Diamagnetism and the Landau bound combined

(a) A particle in the plane has H = Π² + V, where Π = p − A and ħ = 2m = 1. The field curl A is B = 3r + 6, and V = r²/2 + r. Enclose its lowest energy E₀ over all angular momenta.
(b) As in (a), with V = r²/2 + 4r.

Bounds are rounded outwards (lower ones down, upper ones up). Gaps and percentages come from the rounded numbers as printed.

(a) As [Π₁, Π₂] = iB, Π² − B is a square. By the diamagnetic inequality also Π² ≥ div W − W² for any radial field W, with div W = W′ + W/r. Mixing them in shares θ and 1 − θ gives H ≥ U = V + θB + (1 − θ)(div W − W²).

θ = 1 has U = r²/2 + 4r + 6, and so E₀ ≥ 6.

θ = 0 with W = r/2 + 1/2 has
  U = r²/2 + r + (−r²/4 − r/2 + 3/4 + 1/(2r)) = r²/4 + r/2 + 3/4 + 1/(2r)
  r(U − 7/4) = r³/4 + r²/2 − r + 1/2 = (1/2)(r − 1)² + r³/4 ≥ 0
so E₀ ≥ 7/4 = 1.75.

θ = 9/10 with W = 2r + 2 has
  U = r²/2 + r + (9/10)(3r + 6) + (1/10)(−4r² − 8r + 2/r) = r²/10 + 29r/10 + 27/5 + 1/(5r)
  r(U − 173/25) = r³/10 + 29r²/10 − 38r/25 + 1/5 = (361/125)(r − 5/19)² + r³/10 + 3r²/250 ≥ 0
so E₀ ≥ 173/25 = 6.92.

Upper bound. Take A azimuthal, of size r² + 3r. Radial states see the potential r⁴ + 6r³ + 19r²/2 + r. The state ψ = e^(−a²r²/2) has ⟨rⁿ⁺²⟩/⟨rⁿ⟩ = (n + 2)/(2a²) and ⟨r⟩ = √π/(2a), and kinetic energy a². So ⟨H⟩ = a² + 2/a⁴ + 9√π/(2a³) + 19/(2a²) + √π/(2a), which has a minimum near a = 2.04, and a = 2 gives E₀ ≤ 4 + 1/8 + 9√π/16 + 19/8 + √π/4 = 13/2 + 13√π/16 < 7.941.

So 6.920 ≤ E₀ ≤ 7.941, a gap of 14% of ⟨Π²⟩ (7.37). Numerically (uncertified) E₀ ≈ 7.9290. On the same scale the lower bounds 6.000, 1.750 and 6.920 miss it by 26%, 84% and 14%, and the upper by 0.16%.

(b) θ = 1 has U = r²/2 + 7r + 6, and so E₀ ≥ 6.

θ = 0 with W = r/2 + 1 has
  U = r²/2 + 4r + (−r²/4 − r + 1/r) = r²/4 + 3r + 1/r
  r(U − 10/3) = r³/4 + 3r² − 10r/3 + 1 = (25/9)(r − 3/5)² + r³/4 + 2r²/9 ≥ 0
so E₀ ≥ 10/3 > 3.33.

θ = 9/10 with W = 2r + 2 has
  U = r²/2 + 4r + (9/10)(3r + 6) + (1/10)(−4r² − 8r + 2/r) = r²/10 + 59r/10 + 27/5 + 1/(5r)
  r(U − 15/2) = r³/10 + 59r²/10 − 21r/10 + 1/5 = (441/80)(r − 4/21)² + r³/10 + 31r²/80 ≥ 0
so E₀ ≥ 15/2 = 7.5.

Upper bound. Take A azimuthal, of size r² + 3r. Radial states see the potential r⁴ + 6r³ + 19r²/2 + 4r. The state ψ = e^(−a²r²/2) has ⟨rⁿ⁺²⟩/⟨rⁿ⟩ = (n + 2)/(2a²) and ⟨r⟩ = √π/(2a), and kinetic energy a². So ⟨H⟩ = a² + 2/a⁴ + 9√π/(2a³) + 19/(2a²) + 2√π/a, which has a minimum near a = 2.11, and a = 11/5 gives E₀ ≤ 121/25 + 1250/14641 + 1125√π/2662 + 475/242 + 10√π/11 < 9.25.

So 7.50 ≤ E₀ ≤ 9.25, a gap of 24% of ⟨Π²⟩ (7.42). Numerically (uncertified) E₀ ≈ 9.215. On the same scale the lower bounds 6.00, 3.33 and 7.50 miss it by 43%, 79% and 23%, and the upper by 0.47%.